Certified correlations of the spin-½ Heisenberg chain of linked triangles

Each cell n ∈ ℤ has spins aₙ, bₙ and cₙ of length ½ (ħ = 1), and

H = Σₙ [aₙ·bₙ + bₙ·cₙ + aₙ·cₙ + 2 cₙ·aₙ₊₁].

Bound the mean of O = aₙ·aₙ₊₁, averaged over n, in every ground state, and then other correlations.

Bounds, including those on probabilities, are rounded outwards (lower ones down, upper ones up). Widths and probabilities come from the printed bounds.

The spectrum of O runs from −0.75 to 0.25. A matrix-product state of bond dimension χ = 48 has energy at most U = −1.8033 per cell. A ground state of H is a trial state for H + tΣₙO, so if that operator's energy is at least L(t), then t⟨O⟩ ≥ L(t) − U.

For t = 0.5, that operator is the sum of the translates of

K = 0.35 a₁·b₁ + 0.65 a₂·b₂ + b₁·c₁ + a₁·c₁ + 2 c₁·a₂ + 0.5 a₁·a₂.

The sectors of K begin at −1.887 for total spin ½, −1.542 for 3/2 and 1.375 for 5/2. So ⟨O⟩ ≥ (−1.887 + 1.8033)/0.5 ≥ −0.168.

For t = −1, take

K = 0.3 a₁·b₁ + 0.7 a₂·b₂ + 0.7 b₁·c₁ + 0.3 b₂·c₂ + 0.3 a₁·c₁ + 0.7 a₂·c₂ + 2 c₁·a₂ − a₁·a₂.

The sectors of K begin at −1.9891 for total spin 0, −1.875 for 1, −1.512 for 2 and 1 for 3. The lowest is a root of 20λ³ + 28λ² − 35λ − 23. So ⟨O⟩ ≤ (−1.990 + 1.8033)/(−1) ≤ 0.187.

Averaged over translations, any state's density matrix on the consecutive sites a₁, b₁, c₁, a₂, b₂, c₂, a₃, b₃, c₃, a₄, b₄ (written a₁…b₄) has equal marginals on its first and last eight spins. Minimizing the energy over all such matrices, at round values of t picked with hindsight from the optimization below, gives:

t | L(t) | ⟨O⟩
−1 | −1.876 | ≤ 0.073
−0.5 | −1.832 | ≤ 0.058
−0.2 | −1.8172 | ≤ 0.070
0.2 | −1.8147 | ≥ −0.057
0.5 | −1.828 | ≥ −0.050
1 | −1.884 | ≥ −0.081

With t optimized for each side, and shown rounded, the interval closes as follows. Each row rests on separate certificates, which are not printed. Widths are fractions of the operator's spectral range.

best cluster tried of each length, by L(0) | L(0) | best t (lower, upper) | ⟨O⟩ | width | time
a₁…a₂ | −2.25001 | 1.86, −27 | −0.473 to 0.25 | 72% | 0.3 s
a₁…b₂ | −1.869 | 0.599, −3.3 | −0.163 to 0.236 | 40% | 0.03 s
a₁…c₂ | −1.869 | 0.599, −1.17 | −0.163 to 0.181 | 34% | 0.05 s
a₁…a₃ | −1.837 | 0.613, −0.70 | −0.107 to 0.096 | 20% | 0.07 s
a₁…b₃ | −1.821 | 0.43, −0.53 | −0.065 to 0.081 | 15% | 0.1 s
b₁…a₄ | −1.817 | 0.40, −0.47 | −0.053 to 0.072 | 13% | 0.3 s
a₁…a₄ | −1.815 | 0.38, −0.44 | −0.051 to 0.059 | 11% | 0.6 s
a₁…b₄ | −1.8133 | 0.36, −0.42 | −0.047 to 0.057 | 10% | 3 s

Without any U, a₁…b₄ allows −0.501 to 0.25; with U = −0.87499 (χ = 1), −0.495 to 0.25; with U = −1.739 (χ = 2), −0.145 to 0.133; with U = −1.789 (χ = 4), −0.078 to 0.083; with U = −1.8017 (χ = 8), −0.051 to 0.060.

The same method bounds other means. The last two columns, from the density matrix that gives L(0) and from the trial state, are uncertified.

operator | spectral range | proved on a₁…b₄ | width | at L(0) | trial state
aₙ·bₙ | 1 | −0.326 to −0.209 | 12% | −0.267 | −0.259
aₙ·cₙ | 1 | −0.065 to 0.048 | 11% | −0.006 | −0.010
cₙ·aₙ₊₁ | 1 | −0.671 to −0.597 | 7.4% | −0.636 | −0.638
bₙ·aₙ₊₁ | 1 | 0.123 to 0.196 | 7.3% | 0.163 | 0.158
aₙ·aₙ₊₁ | 1 | −0.047 to 0.057 | 10% | 0.007 | 0.010
bₙ·bₙ₊₁ | 1 | −0.407 to −0.279 | 13% | −0.357 | −0.315
aₙ·bₙ₊₁ | 1 | 0.026 to 0.123 | 9.7% | 0.083 | 0.067
cₙ·aₙ₊₂ | 1 | −0.062 to 0.036 | 9.8% | −0.012 | −0.016
aₙ·cₙ₊₁ | 1 | −0.105 to 0.017 | 12% | −0.042 | −0.023

These averages over n have consequences. The spins cₙ and aₙ₊₁ are entangled for at least some n, as −0.597 < −0.25, the limit for separable states, and form a singlet with mean probability 84.7 to 92.1%. The spins bₙ and bₙ₊₁ are entangled for at least some n, as −0.279 < −0.25, and form a singlet with mean probability 52.9 to 65.7%. The signs of ⟨aₙ·cₙ⟩, ⟨aₙ·aₙ₊₁⟩, ⟨cₙ·aₙ₊₂⟩ and ⟨aₙ·cₙ₊₁⟩ stay open.